BHe⁶⁺ at a bond length of 0.5: a moment bootstrap for the energy, and which identities to add

An electron moves around two fixed nuclei on the z axis: A, of charge 5, at z = −0.25, and B, of charge 2, at z = 0.25. The boron nucleus is A, not B. The electron's distances are a from A and b from B. E is the ground-state energy. In atomic units, without the constant Coulomb energy between A and B,
  H = −∇²/2 + V, with V = −5/a − 2/b.
A large variational calculation gives E ≈ −16.6164 (computed), and the continuum starts at 0. The task is to prove a lower bound without a basis set.

Use the prolate spheroidal coordinates λ = 2(a + b) and μ = 2(a − b), and let p = λ² − μ², so that λ ≥ 1, −1 ≤ μ ≤ 1 and V = 12μ/p − 28λ/p. The lowest state is unique and has no nodes, so it is a function of λ and μ. With Δ = ∇²,
  |∇λ|² = 16(λ² − 1)/p, |∇μ|² = 16(1 − μ²)/p, ∇λ·∇μ = 0, Δλ = 32λ/p, Δμ = −32μ/p.

Let ψ be the lowest state, ⟨X⟩ the mean of X with weight |ψ|², and g = ∇ ln ψ. For any function f, ⟨f(H − E)⟩ = 0, which after integrating by parts reads
  ⟨f|g|²/2 + f(V − E) − Δf/4⟩ = 0.
For any vector field Y, integrating by parts gives
  ⟨Y·g + div Y/2⟩ = 0,
where div(h∇v) = ∇h·∇v + hΔv. Here Y and ∇f must stay bounded near the charges, have no jumps, and grow at most like a power, so that no boundary term is left. The bootstrap keeps a few of these identities, forgets that they come from a wave function, and allows any probability distribution of the configuration and of g that satisfies them. The bound is the lowest energy of any allowed distribution. An identity that this distribution already satisfies can't improve it alone. One that it violates may not either, if other distributions tie with it. To prove a bound, add the identities with multipliers, so that f and Y become sums. Completing the square in g gives
  ⟨f(V − E) − Δf/4 + div Y/2 − |Y|²/(2f)⟩ ≤ 0, provided that f ≥ 0.
So if the function in these brackets is nowhere negative with E₀ in place of E, then (E − E₀)⟨f⟩ ≥ 0, and E ≥ E₀. “Proved” means that this was verified rigorously for all configurations by Bernstein subdivision. Proved bounds are rounded down, and the gaps and their percentages come from the bounds and E as printed. Limits are for ε → 0⁺, and a vanishing probability can still add to a mean that is large there. The distributions are rounded, so they meet even the kept identities only to within about 3% of their terms.

Each round scans a list of 28 simple identities for single additions, taking each f with its matching Y. It also looks for groups, by adding all the identities up to some degree and, if they gain, dropping the least useful in turn. It sets aside additions that gain too little, are numerically doubtful, or would bring more than 6 new identities or 17 in all. Of the rest it keeps the one with the largest estimate of ln(old gap/new gap)/(n + 1), even if another has a better bound. Here n is the number of identities added, and the gap is to the computed E. Any other additions shown are picked afterwards, and only if their bounds are worse and don't nearly tie. The tests on the distributions also come afterwards, and play no part in the choice.

Start with (1) and (2):
  (1) f = 1: ⟨|g|²⟩/2 + 12⟨μ/p⟩ − 28⟨λ/p⟩ − E = 0.
  (2) Y = ∇λ: ⟨∇λ·g⟩ + 16⟨λ/p⟩ = 0.
With f = 1 and Y = 2.5∇λ, E ≥ −50 is proved, which leaves a gap of 33 to the computed E.
The allowed distribution with the lowest energy is about this one (computed), which no wave function has:
  probability 1 at λ = 1/ε + 1, μ = 0 (far away, in the midplane), with g = −2.5∇λ
  probability 5ε at λ = 1, μ = ε − 1 (at A), with g = −2.5∇λ

Round 1. Some of the candidate identities, tested on this distribution with E = −50:
  (3) Y = λ∇μ: ⟨λ∇μ·g⟩ − 16⟨λμ/p⟩ = 0.
    Here the left side is 0 + 40.0 ≈ 40.0.
  (4) f = λ²: ⟨λ²|g|²⟩/2 + 8⟨1/p⟩ − 24⟨λ²/p⟩ − 28⟨λ³/p⟩ + 12⟨λ²μ/p⟩ − E⟨λ²⟩ = 0.
    Here the left side tends to +∞.
  (5) Y = λ²∇λ: ⟨λ²∇λ·g⟩ + 32⟨λ³/p⟩ − 16⟨λ/p⟩ = 0.
    Here the left side tends to −∞.
  (6) Y = ∇μ: ⟨∇μ·g⟩ − 16⟨μ/p⟩ = 0.
    Here the left side is 0 + 40.0 ≈ 40.0.
  (7) Y = μ∇μ: ⟨μ∇μ·g⟩ + 8⟨1/p⟩ − 24⟨μ²/p⟩ = 0.
    Here the left side is 0 + 20.0 − 60.0 ≈ −40.0.
  (8) f = μ²: ⟨μ²|g|²⟩/2 − 8⟨1/p⟩ + 24⟨μ²/p⟩ − 28⟨λμ²/p⟩ + 12⟨μ³/p⟩ − E⟨μ²⟩ = 0.
    Here the left side is 0 − 20.0 + 60.0 − 70.0 − 30.0 + 0 ≈ −60.0.
  (9) Y = μ²∇λ: ⟨μ²∇λ·g⟩ + 16⟨λμ²/p⟩ = 0.
    Here the left side is 0 + 40.0 ≈ 40.0.
Adding identities to those kept so far would give (computed):
  (3): E ≥ −29
  (4) and (5): E ≥ −45
  (6): E ≥ −24
  (7): E ≥ −20
  (8) and (9): E ≥ −24
Keep (7). With f = 1 and Y = 1.54∇λ − 1.2μ∇μ, E ≥ −20.2 is proved, which leaves a gap of 3.6.
The allowed distribution with the lowest energy is about this one (computed), which no wave function has:
  probability 1 at λ = 1.38, μ = −0.73 (0.16 from A), with g = −1.54∇λ − 0.876∇μ

Round 2. Some of the candidate identities, tested on this distribution with E = −20.2:
  (8) as above.
    Here the left side is 7.8 − 5.8 + 9.3 − 15.0 − 3.4 + 10.8 ≈ 3.7.
  (9) as above.
    Here the left side is −8.66 + 8.58 ≈ −0.08.
  (10) Y = μ∇λ: ⟨μ∇λ·g⟩ + 16⟨λμ/p⟩ = 0.
    Here the left side is 11.9 − 11.8 ≈ 0.1.
  (6) as above.
    Here the left side is −4.77 + 8.52 ≈ 3.75.
Adding identities to those kept so far would give (computed):
  (8) and (9): E ≥ −19.2
  (10): no gain (meaning under about 1% of what is left to gain)
  (6): E ≥ −17.5
Keep (6). With f = 1 and Y = 1.39∇λ + (0.8 − 0.433μ)∇μ, E ≥ −17.48 is proved, which leaves a gap of 0.86.
The allowed distribution with the lowest energy is about this one (computed), which no wave function has:
  probability 0.908 at λ = 1.42, μ = −0.7 (0.18 from A), with g = −1.39∇λ − 1.1∇μ
  probability 0.092 at λ = 1.43, μ = 1 (on the axis, 0.11 from B), with g = −1.39∇λ − 0.37∇μ

Round 3. Some of the candidate identities, tested on this distribution with E = −17.48:
  (8) as above.
    Here the left side is 7.4 − 5.5 + 9.1 − 15.1 − 1.4 + 9.4 ≈ 3.9.
  (9) as above.
    Here the left side is −8.63 + 8.64 ≈ 0.01.
  (3) as above.
    Here the left side is −7.58 + 7.45 ≈ −0.13.
  (10) as above.
    Here the left side is 7.37 − 7.45 ≈ −0.08.
  (11) Y = μ²∇μ: ⟨μ²∇μ·g⟩ + 16⟨μ/p⟩ − 32⟨μ³/p⟩ = 0.
    Here the left side is −2.62 − 5.25 + 3.71 ≈ −4.16.
Adding identities to those kept so far would give (computed):
  (8) and (9): E ≥ −17.00
  (3): no gain
  (10): no gain
  (11): E ≥ −16.90
Keep (11). With f = 1 and Y = 1.36∇λ + (0.9 − 0.421μ − 0.15μ²)∇μ, E ≥ −16.91 is proved, which leaves a gap of 0.29.
The allowed distribution with the lowest energy is about this one (computed), which no wave function has:
  probability 0.745 at λ = 1.43, μ = −0.43 (0.25 from A), with g = −1.36∇λ − 1.05∇μ
  probability 0.22 at λ = 1.44, μ = −1 (on the axis, 0.11 from A), with g = −1.36∇λ − 1.17∇μ
  probability 0.035 at λ = 1.44, μ = 1 (on the axis, 0.11 from B), with g = −1.36∇λ − 0.33∇μ

Round 4. Some of the candidate identities, tested on this distribution with E = −16.91:
  (12) Y = λ∇λ: ⟨λ∇λ·g⟩ + 24⟨λ²/p⟩ − 8⟨1/p⟩ = 0.
    Here the left side is −21.0 + 31.5 − 5.1 ≈ 5.4.
  (9) as above.
    Here the left side is −7.23 + 7.17 ≈ −0.06.
  (4) as above.
    Here the left side is 26.4 + 5.1 − 31.5 − 52.7 − 8.5 + 34.7 ≈ −26.5.
  (8) as above.
    Here the left side is 5.5 − 5.1 + 7.5 − 12.5 − 2.4 + 6.6 ≈ −0.4.
  (3) as above.
    Here the left side is −7.84 + 7.91 ≈ 0.07.
  (13) f = μ: ⟨μ|g|²⟩/2 + 8⟨μ/p⟩ − 28⟨λμ/p⟩ + 12⟨μ²/p⟩ − E⟨μ⟩ = 0.
    Here the left side is −6.6 − 2.8 + 13.8 + 3.7 − 8.5 ≈ −0.4.
  (10) as above.
    Here the left side is 7.94 − 7.91 ≈ 0.03.
  (14) f = λ: ⟨λ|g|²⟩/2 − 8⟨λ/p⟩ − 28⟨λ²/p⟩ + 12⟨λμ/p⟩ − E⟨λ⟩ = 0.
    Here the left side is 18.4 − 7.3 − 36.7 − 5.9 + 24.2 ≈ −7.3.
Adding identities to those kept so far would give (computed):
  (8) and (9): E ≥ −16.859
  (3): no gain
  (10) and (13): E ≥ −16.865
  (12) and (14): E ≥ −16.894
  (4), (8), (9) and (12): E ≥ −16.676
Keep (4), (8), (9) and (12). Leaving one of them out would give, for example (computed):
  (4), (9) and (12) alone: E ≥ −16.717
  (4), (8) and (12) alone: E ≥ −16.724
With f = 1 + 0.007λ² − 0.107μ² and Y = (1.29295 + 0.068λ − 0.16μ²)∇λ + (0.929 − 0.5063μ − 0.27μ²)∇μ, E ≥ −16.679 is proved, which leaves a gap of 0.063.
The allowed distribution with the lowest energy is about this one (computed), which no wave function has:
  probability 0.571 at λ = 1.32, μ = −0.49 (0.21 from A), with g = −1.36∇λ − 1.13∇μ
  probability 0.18 at λ = 2.44, μ = −0.48 (0.49 from A), with g = −1.4∇λ − 1.09∇μ
  probability 0.13 at λ = 2.56, μ = −1 (on the axis, 0.39 from A), with g = −1.39∇λ − 1.24∇μ
  probability 0.086 at λ = 1.22, μ = −1 (on the axis, 0.055 from A), with g = −1.35∇λ − 1.29∇μ
  probability 0.033 at λ = 1.08, μ = 0.76 (0.080 from B), with g = −1.35∇λ − 0.41∇μ

Round 5. Some of the candidate identities, tested on this distribution with E = −16.679:
  (13) as above.
    Here the left side is −7.9 − 2.9 + 14.3 + 4.0 − 9.3 ≈ −1.8.
  (10) as above.
    Here the left side is 9.28 − 8.18 ≈ 1.10.
  (14) as above.
    Here the left side is 22.8 − 7.3 − 37.3 − 6.1 + 27.8 ≈ −0.1.
  (15) Y = λμ∇μ: ⟨λμ∇μ·g⟩ + 8⟨λ/p⟩ − 24⟨λμ²/p⟩ = 0.
    Here the left side is 3.7 + 7.3 − 10.7 ≈ 0.3.
Adding identities to those kept so far would give (computed):
  (10) and (13): E ≥ −16.663
  (14): no gain
  (15): E ≥ −16.675
Keep (10) and (13). Leaving one of them out would give, for example (computed):
  (13) alone: E ≥ −16.672
  (10) alone: E ≥ −16.673
With f = 1 − 0.076μ + 0.0085λ² − 0.085μ² and Y = (1.2852 + 0.078λ − 0.1μ − 0.13μ²)∇λ + (0.892 − 0.5551μ − 0.223μ²)∇μ, E ≥ −16.664 is proved, which leaves a gap of 0.048.
One more round was tried, but did not end in a better proved bound.

With 11 identities, the gap is 0.14% of the first one, and 0.29% of the binding energy.